How much charge puts ClC²²⁺'s 2pπ level at −50?

An electron in ℝ³ has H = −½Δ − λ(17/r_A + 6/r_B) in atomic units, with A and B fixed 0.15 apart. 2pπ is the lowest level with axial angular momentum 1. We enclose the coupling λ at which its energy is −50.

Bounds are rounded outwards (lower ones down, upper ones up), and the denominator ⟨P·WP⟩ is rounded down. Gaps come from the printed bounds.

Put ξ = (r_A+r_B)/0.15, η = (r_B−r_A)/0.15 and ψ = (x+iy)e^(−0.75ξ)P(ξ,η), with AB along z. Times 2r_Ar_B, the equation becomes LP = λWP, with W = 3.45ξ + 1.65η ≥ 1.8 and
LP = −(ξ²−1)(P_ξξ − 1.5P_ξ) − 4ξ(P_ξ − 0.75P) − (1−η²)(P_ηη − 0.5625P) + 4ηP_η.
L is symmetric for the weight [(ξ²−1)(1−η²)]e^(−1.5ξ), under which ξ and η are independent, with ⟨ξ⟩ = 13/5, ⟨ξ²⟩ = 119/15, ⟨ξ³⟩ = 1277/45, ⟨ξ⁴⟩ = 5309/45, ⟨η²⟩ = 1/5, ⟨η⁴⟩ = 3/35, ⟨η⁶⟩ = 1/21 and ⟨η⁸⟩ = 1/33.

λ is the lowest eigenvalue of this problem, and Temple's bound needs a floor ρ under the second. The values of 1/λ are the eigenvalues of the attraction relative to −½Δ + 50. For one charge Z they are (1/10)Z times 1/2 (once), 1/3, 1/4, …, from hydrogen's levels at m = 1. By Weyl's inequality, the sum's second is at most A's second plus B's first. So 1/λ₂ ≤ (17/10)(1/3) + (3/5)(1/2), and ρ = 15/13 will do. Adding the two top ones already gives λ ≥ 20/23.

L acts as
L(1) = 0.5625 + 3ξ − 0.5625η²,
L(η) = 4.5625η + 3ξη − 0.5625η³,
L(η²) = −2 + 10.5625η² + 3ξη² − 0.5625η⁴,
L(ξ) = −1.5 − 3.4375ξ + 4.5ξ² − 0.5625ξη²,
so P = 36 + ξ + 14η + 4η² has LP = 10.75 + 104.5625ξ + 63.875η + 4.5ξ² + 42ξη + 22η² + 11.4375ξη² − 7.875η³ − 2.25η⁴ and WP = 124.2ξ + 59.4η + 3.45ξ² + 49.95ξη + 23.1η² + 13.8ξη² + 6.6η³.
Then ⟨P·LP⟩/⟨P·WP⟩ ≈ 13586.20/14990.55, the mean, is between 0.90631 and 0.90632, so λ ≤ 0.90632. The residual f = LP − 0.91WP is
10.75 − 8.4595ξ + 9.821η + 1.3605ξ² − 3.4545ξη + 0.979η² − 1.1205ξη² − 13.881η³ − 2.25η⁴.
Averaged over η, f² is about 120.75 − 192.05ξ + 107.11ξ² − 23.628ξ³ + 1.8510ξ⁴, and its exact coefficients give ⟨f²⟩ ≤ 19.1. The variance is at most ⟨f²/W⟩/⟨P·WP⟩, and W ≥ 1.8 puts that under 19.1/(1.8×14990.55) ≤ 0.000708. Temple's bound, mean − variance/(ρ − mean), is λ ≥ 0.90631 − 0.000708/(15/13 − 0.90632) ≥ 0.9034.

Goerisch's device recovers what W ≥ 1.8 wastes: for any polynomial w, ⟨f²/W⟩ ≤ 2⟨fw⟩ − ⟨Ww²⟩ + ⟨(f−Ww)²⟩/1.8. From 10.7 at w = 0, the best w of degrees (0,1) in ξ and η gives 6.42 (λ ≥ 0.90457), (1,2) gives 4.07 (λ ≥ 0.90521), (1,4) gives 3.28 (λ ≥ 0.90542), (2,6) gives 2.01 (λ ≥ 0.90576) and (4,8) gives 1.58 (λ ≥ 0.90588).

At w = 0, dropping any term but the 36 from 36 + ξ + 14η + 4η² leaves [0.790, 0.920] without 14η, [0.891, 0.907] without 4η² and [0.9003, 0.9066] without ξ.

Lehmann's method maximizes Temple's bound over all P of given degrees in ξ and η, still with ρ = 15/13. The small w has the same degrees as P, and the large w, which the gap refers to, one more in ξ and two more in η. Each row raises whichever degree turns out to help more.
degrees | λ ≥ (small w) | λ ≥ (large w) | λ ≤ | gap/λ | time
(0,0) | 0.789 | 0.883 | 0.920 | 4.1% | 1 ms
(0,1) | 0.8915 | 0.9022 | 0.9072 | 0.55% | 2 ms
(0,2) | 0.9023 | 0.9049 | 0.9066 | 0.19% | 3 ms
(1,2) | 0.90533 | 0.90587 | 0.90622 | 0.039% | 7 ms
(2,2) | 0.90576 | 0.90604 | 0.90620 | 0.018% | 20 ms
(2,3) | 0.906048 | 0.906121 | 0.906184 | 0.0070% | 30 ms
(3,3) | 0.906141 | 0.906162 | 0.906181 | 0.0021% | 60 ms
(4,3) | 0.9061645 | 0.9061732 | 0.9061798 | 0.00073% | 70 ms
(5,3) | 0.9061712 | 0.9061765 | 0.9061797 | 0.00035% | 0.1 s

By scaling, charges 17 and 6 at the distance 0.15λ have the energy (−50)/λ². By the virial theorem, distance times energy falls as they part, so ClC²²⁺ at 0.15 has 2pπ below (−50)/0.90618 ≤ −55.17.